Testing second-order perturbation theory for a quadratic-plus-quartic potential in three dimensions

(a) A particle in three dimensions has H = −∇² + V with V = r⁴ + 21r²/5 (ħ²/2m = 1). E₀ is its lowest energy. Let C be the energy through second order in P = r⁴ + r²/5. First order is too high and the second-order term is negative, which suggests E₀ ≥ C. Prove or refute this.
(b) As in (a), with V = r⁴ + 6r² and P = r⁴ + 2r².

Bounds are rounded outwards (lower ones down, upper ones up), and in the proof C is rounded towards E₀. Gaps and percentages come from the rounded numbers as printed.

(a) The ground state has no node, so work among radial states. Here ∇²ψ = ψ″ + 2ψ′/r, with weight r².

Without P the state is φ = e^(−r²), at energy 6. Averaging over the normalized φ², ⟨rⁿ⁺²⟩/⟨rⁿ⟩ = (n + 3)/4, so ⟨r²⟩ = 3/4, ⟨r⁴⟩ = 15/16, ⟨r⁶⟩ = 105/64 and ⟨r⁸⟩ = 945/256. Then the first order is ⟨r⁴ + r²/5⟩ = 15/16 + 3/20 = 87/80. The correction gφ solves −∇²g + 4rg′ = −r⁴ − r²/5 + 87/80, and matching powers gives g = −r⁴/16 − 29r²/160. The second order is
  ⟨g(P − 87/80)⟩ = ⟨−r⁸/16 − 31r⁶/160 + 203r⁴/6400 + 2523r²/12800⟩ = −945/4096 − 651/2048 + 609/20480 + 7569/51200 = −4749/12800
so C = 6 + 87/80 − 4749/12800 = 85971/12800 < 6.7165.

For real W(r), integrating ‖ψ′ + Wψ‖² by parts gives H = A†A + U, with A = d/dr + W and U = V + div W − W², where div W = W′ + 2W/r (it is enough to treat ψ that vanish near r = 0). As A†A ≥ 0, E₀ ≥ inf U, and a number lies under U if the difference can be written with no negative term. With W = br² + ar, U = (1 − b²)r⁴ − 2abr³ + (21/5 − a²)r² + 4br + 3a, and inf U is largest near a = 2.25 and b = 0.188. For W = 9r²/50 + 113r/50,
  div W = 18r/25 + 339/50 and W² = 81r⁴/2500 + 1017r³/1250 + 12769r²/2500
  U = 2419r⁴/2500 − 1017r³/1250 − 2269r²/2500 + 18r/25 + 339/50
  U − 269/40 = r(r − 11/12)²(2419r/2500 + 2881/3000) + (959/24000)(r − 7/6)² + 2717r/432000 + 529/864000 ≥ 0
so E₀ ≥ 269/40 = 6.725. That exceeds C, so the claim is true here.

Upper bound. The mean energy of any trial state is at least E₀. The state ψ = e^(−ar²/2) has ⟨rⁿ⁺²⟩/⟨rⁿ⟩ = (n + 3)/(2a), and kinetic energy 3a/2. So ⟨H⟩ = 3a/2 + 15/(4a²) + 63/(10a), which has a minimum near a = 2.49, and a = 5/2 gives E₀ ≤ 15/4 + 3/5 + 63/25 = 687/100 = 6.87.

A more flexible state does better. Take ψ = (1 + r²/3)φ with φ = e^(−3r²/2), so that ψ′/φ = −r³ − 7r/3. Averaging over the normalized φ², ⟨rⁿ⁺²⟩/⟨rⁿ⟩ = (n + 3)/6, so ⟨r²⟩ = 1/2, ⟨r⁴⟩ = 5/12, ⟨r⁶⟩ = 35/72 and ⟨r⁸⟩ = 35/48. Then
  norm = ⟨r⁴/9 + 2r²/3 + 1⟩ = 5/108 + 1/3 + 1 = 149/108
  kinetic = ⟨r⁶ + 14r⁴/3 + 49r²/9⟩ = 35/72 + 35/18 + 49/18 = 371/72
  potential = ⟨r⁸/9 + 17r⁶/15 + 19r⁴/5 + 21r²/5⟩ = 35/432 + 119/216 + 19/12 + 21/10 = 3107/720
and E₀ ≤ (371/72 + 3107/720)/(149/108) = 20451/2980 < 6.8628.

So 6.7250 ≤ E₀ ≤ 6.8628, a gap of 2.0% of the zero-point energy. Numerically (uncertified) E₀ ≈ 6.86142. On the same scale the lower bound misses it by 2.0%, and the upper bounds 6.8700 and 6.8628 by 0.13% and 0.020%. C ≈ 6.71648 lies below the numerical E₀ by 2.1% of that scale.

(b) Without P the state is φ = e^(−r²), at energy 6. Averaging over the normalized φ², ⟨rⁿ⁺²⟩/⟨rⁿ⟩ = (n + 3)/4, so ⟨r²⟩ = 3/4, ⟨r⁴⟩ = 15/16, ⟨r⁶⟩ = 105/64 and ⟨r⁸⟩ = 945/256. Then the first order is ⟨r⁴ + 2r²⟩ = 15/16 + 3/2 = 39/16. The correction gφ solves −∇²g + 4rg′ = −r⁴ − 2r² + 39/16, and matching powers gives g = −r⁴/16 − 13r²/32. The second order is
  ⟨g(P − 39/16)⟩ = ⟨−r⁸/16 − 17r⁶/32 − 169r⁴/256 + 507r²/512⟩ = −945/4096 − 1785/2048 − 2535/4096 + 1521/2048 = −501/512
so C = 6 + 39/16 − 501/512 = 3819/512 < 7.459.

With W = ar, U = r⁴ + (6 − a²)r² + 3a, and inf U is largest near a = 2.67. For W = 8r/3,
  div W = 8 and W² = 64r²/9
  U = r⁴ − 10r²/9 + 8
  U − 623/81 = r⁴ − 10r²/9 + 25/81 = (r² − 5/9)² ≥ 0
so E₀ ≥ 623/81 > 7.691. That exceeds C, so the claim is true here.

Upper bound. The state ψ = e^(−ar²/2) has ⟨rⁿ⁺²⟩/⟨rⁿ⟩ = (n + 3)/(2a), and kinetic energy 3a/2. So ⟨H⟩ = 3a/2 + 15/(4a²) + 9/a, which has a minimum near a = 2.79, and a = 11/4 gives E₀ ≤ 33/8 + 60/121 + 36/11 = 7641/968 < 7.894.

So 7.691 ≤ E₀ ≤ 7.894, a gap of 2.6% of the zero-point energy. Numerically (uncertified) E₀ ≈ 7.8876. On the same scale the lower bound misses it by 2.5%, and the upper by 0.081%. C ≈ 7.4590 lies below the numerical E₀ by 5.4% of that scale.